Two-mode Dicke model of 2 + 50 qubits

Qubits with Pauli matrices X, Y, Z form groups of N = 2 and 50, and Σₛ sums over group s. They couple to two untruncated modes through q = a + a†, q′ = b + b† and yₛ = ΣₛXᵢ/√Nₛ. In units of a's quantum,
H = a†a + 4b†b + 0.25Σ₁Zᵢ + Σ₂Zᵢ + 0.3qy₁ + 0.4qy₂ + 0.4q′y₂.
Enclose the ground energy E over all spin sectors, and ⟨q²⟩.

Bounds are rounded outwards (lower ones down, upper ones up), and product states' energies are rounded up. Gaps come from the printed numbers.

With |A|² = A†A, a†a = |a − a†|²/4 + q²/4 − 1/2, so the commuting coordinates x = (q, q′, y₁, y₂) have the potential xᵀKx/4, with K = [1, 0, 0.6, 0.8; 0, 4, 0, 0.8; 0.6, 0, 0, 0; 0.8, 0.8, 0, 0]. The qubits' splittings are Δ = 0.5, 2. If each group were an oscillator (Holstein–Primakoff), the squared frequencies would be the eigenvalues of diag(1, 4, 0.5, 2)(K + diag(0, 0, 0.5, 2)), so z⁴ − 21.25z³ + 82.67z² − 54.2z − 0.9984 = 0 and z ≈ −0.0179, 0.847, 4.01, 16.4. A negative root means that ⟨X⟩ = 0 is unstable at large N, so there is no estimate. A product state with ⟨X⟩ = 0.423, 0.034, and each mode in its best Gaussian state, gives E ≤ −50.5024. Ritz's method on 19488 permutation-symmetric states about ⟨X⟩ = 0 gives E ≤ −50.6938, a gain of C ≈ 0.191.

From below, subtract |A|²/4 for one operator A on each mode and each qubit, as if the ground state were a Gaussian in x.
For a: A = (a − a†) + 0.856q − 0.016q′ + 0.515y₁ + 0.296y₂. Its commutator leaves (0.856 − 1)/2 = −0.072.
For b: A = 2(b − b†) − 0.033q + 1.99q′ + 0.012y₁ + 0.273y₂. Its commutator leaves (3.98 − 4)/2 = −0.01.
For a qubit of group 1: A = −icY + 0.847(X − y₁/√2) + (0.299q + 0.003q′ + 0.663y₁ − 0.039y₂)/√2. Its own X has the weight 0.847 + (0.663 − 0.847)/2 = 0.755, so c = 0.5/0.755 ≈ 0.66225 makes the commutator supply 0.25Z. In the sum over the group, Σ(X − y/√N)² = N − y² and its cross terms cancel, so the group costs 2(c² + 0.847²)/4 ≤ 0.578.
For a qubit of group 2: A = −icY + 1.418(X − y₂/√50) + (0.417q + 0.192q′ − 0.095y₁ + 1.357y₂)/√50. Its own X has the weight 1.418 + (1.357 − 1.418)/50 = 1.41678, so c = 2/1.41678 ≈ 1.411652, and the cost is 50(c² + 1.418²)/4 ≤ 50.0436.
Let W's rows be the linear forms in x that end each A. What is left of K is
K + diag(0, 0, 0.847², 1.418²) − WᵀW = [0.002885, −0.001595, 0.000934, 0.001425; −0.001595, 0.002771, 0.000611, 0.001039; 0.000934, 0.000611, 0.003446, −0.000944; 0.001425, 0.001039, −0.000944, 0.005609].
That is positive semidefinite, with the nonzero pivots 0.0029, 0.0019, 0.0025, 6.2e-4, so E ≥ −0.072 − 0.01 − 0.578 − 50.0436 = −50.7036.

With more digits, and with parts of W left out:
restriction | lower bound | gap/C | time
no x in the modes' A (adiabatic) | −53.003 | 12 | 20 ms
W diagonal | −52.072 | 7.2 | 20 ms
no q or q′ in the qubits' A | −50.870 | 0.92 | 20 ms
no y in the modes' A | −50.911 | 1.1 | 20 ms
no restriction | −50.6998 | 0.031 | 20 ms

Re-optimized squares give H + 0.05q² ≥ −50.6161 and H − 0.01q² ≥ −50.7203. Subtracting E ≤ −50.6938 and dividing shows 1.554 ≤ ⟨q²⟩ ≤ 2.65 in the ground state, where a's vacuum has 1.

With one thing changed, and C taken afresh in each row:
change | product state's ⟨X⟩ | its energy | oscillator estimate | E | gap/C
mode–qubit couplings × 0.25 | 0, 0 | −50.5000000 | −50.5089029 | [−50.5088817, −50.5088769] | 5.4e-4
× 0.5 | 0, 0 | −50.500000 | −50.537742 | [−50.537277, −50.537195] | 0.0022
× 0.75 | 0, 0 | −50.50000 | −50.59666 | [−50.59239, −50.59167] | 0.0079
× 1.5 | 0.989, 0.465 | −52.084 | unstable | [−52.359, −52.256] | 0.60
× 2 | 0.999, 0.837 | −64.150 | unstable | [−64.382, −64.223] | 2.2
each N × 4 | 0.423, 0.034 | −202.009 | unstable | [−202.237, −202.226] | 0.051
each N × 20 | 0.423, 0.034 | −1010.048 | unstable | [−1010.298, −1010.272] | 0.12